6 + 4 unequal charges on the sphere S⁴ with the inverse-cube repulsion 1/r³

10 classical particles lie on the unit sphere in ℝ⁵: 6 of kind A with charge q = 1 and 4 of kind B with charge q = 10. A pair at chord distance r has the energy qq′ times 1/r³. Enclose the lowest total energy E₀.

Bounds are rounded outwards (lower ones down, upper ones up). Unless stated otherwise, gaps come from the printed bounds.

With t = x·y = 1 − r²/2, two unit charges have f(t) = 1/(2 − 2t)^(3/2). The zonal polynomials of S⁴ are P₁ = t, P₂ = (5t² − 1)/4, P₃ = (7t³ − 3t)/4, P₄ = (21t⁴ − 14t² + 1)/8, … By the addition theorem, Σ_ij z_i z_j P_k(t_ij) ≥ 0 for any weights z.

First take z = q. Then any h = Σ c_k P_k ≤ f with c₁, c₂, … ≥ 0 gives E₀ ≥ [2116c₀ − 406h(1)]/2, as Σq = 46 and Σq² = 406. That is the Delsarte–Yudin problem for M = 1058/203 ≈ 5.212 equal particles. If their low multipoles vanished, a particle's partners would have Σ t^j = M⟨t^j⟩ − 1, with the uniform average ⟨t^j⟩, that is −1, 0.0424, … The best h of degree m touches f at the nodes t of their Gauss or Radau rule, with weights w, and proves 203 Σ w f. The table uses the unrounded t and w.
m | t (w) | f(t) | lower bound
1 | −0.237 (4.21) | 0.2568 | 219.6

A single h touches f at the same t for all pairs, whatever their charges. Instead give pairs of the kinds a and b their own h_ab = c_ab + Σ G_k[a, b] P_k ≤ f. If the matrices G_k are positive semidefinite, each multipole term T_k = ½ Σ_ij q_i q_j G_k[a_i, a_j] P_k(t_ij) is nonnegative, and E is a constant plus Σ_pairs qq′(f − h_ab) + Σ T_k. A certificate of degree 2, checked in interval arithmetic, is
h_AA = 0.41397 + 0.9151 P₁ + 0.6261 P₂
h_AB = 0.3894 + 0.5138 P₁ + 0.144 P₂
h_BB = 0.32948 + 0.2885 P₁ + 0.0332 P₂
The G_k pass an exact positivity test, with determinants 1.6×10⁻⁵, 5.1×10⁻⁵. The constant is qq′c_ab for each pair, less ½q² Σ_k G_k[a, a] for each particle:
E₀ ≥ 15 × 0.41397 + 240 × 0.3894 + 600 × 0.32948 − 3 × 1.5412 − 200 × 0.3217 = 228.38995.

Semidefinite programs give the best certificates. The middle columns are the dual optimum's nearest shell with at least 0.05 partners, as t (partners), and are uncertified.
degree | A around A | A around B | B around B | lower bound | seconds
1 | 0.129 (5) | −0.068 (6) | −0.311 (3) | 224.74 | 0.08
2 | 0.327 (3.32) | −0.018 (6) | −0.327 (3) | 228.40 | 0.1
3 | 0.434 (2.36) | 0 (6) | −0.333 (3) | 229.713 | 0.1
6 | 0.434 (2.36) | 0 (6) | −0.333 (3) | 229.713 | 0.3
12 | 0.434 (2.36) | 0 (6) | −0.333 (3) | 229.713 | 0.5

The best of 800 numerical descents has its nearest pairs in these ranges (up to four in a row).
pairs | t (partners) | energy of all such pairs
A around A | 0.5 (2), −0.5 (2), −1 (1) | 7.530
A around B | 0 (6) | 84.853
B around B | −0.33 (3) | 137.784
So 229.713 ≤ E₀ ≤ 230.167. Relative to the upper bound, the gap is 4.6% with a single h of degree 1, and with matrices 2.4% at degree 1, 0.77% at 2, 0.20% at 3, 0.20% at 6 and 0.20% at 12.

From unrounded values, the last gap comes from f − h on AA pairs (over 99%) and other terms, each no larger (under 1% in all). In the degree-12 certificate, the top eigenvectors of G₁, G₂, …, times the charges, weight a B 5.48, 2.25, 6×10⁻¹⁰ times as much as an A, against the charge ratio 10.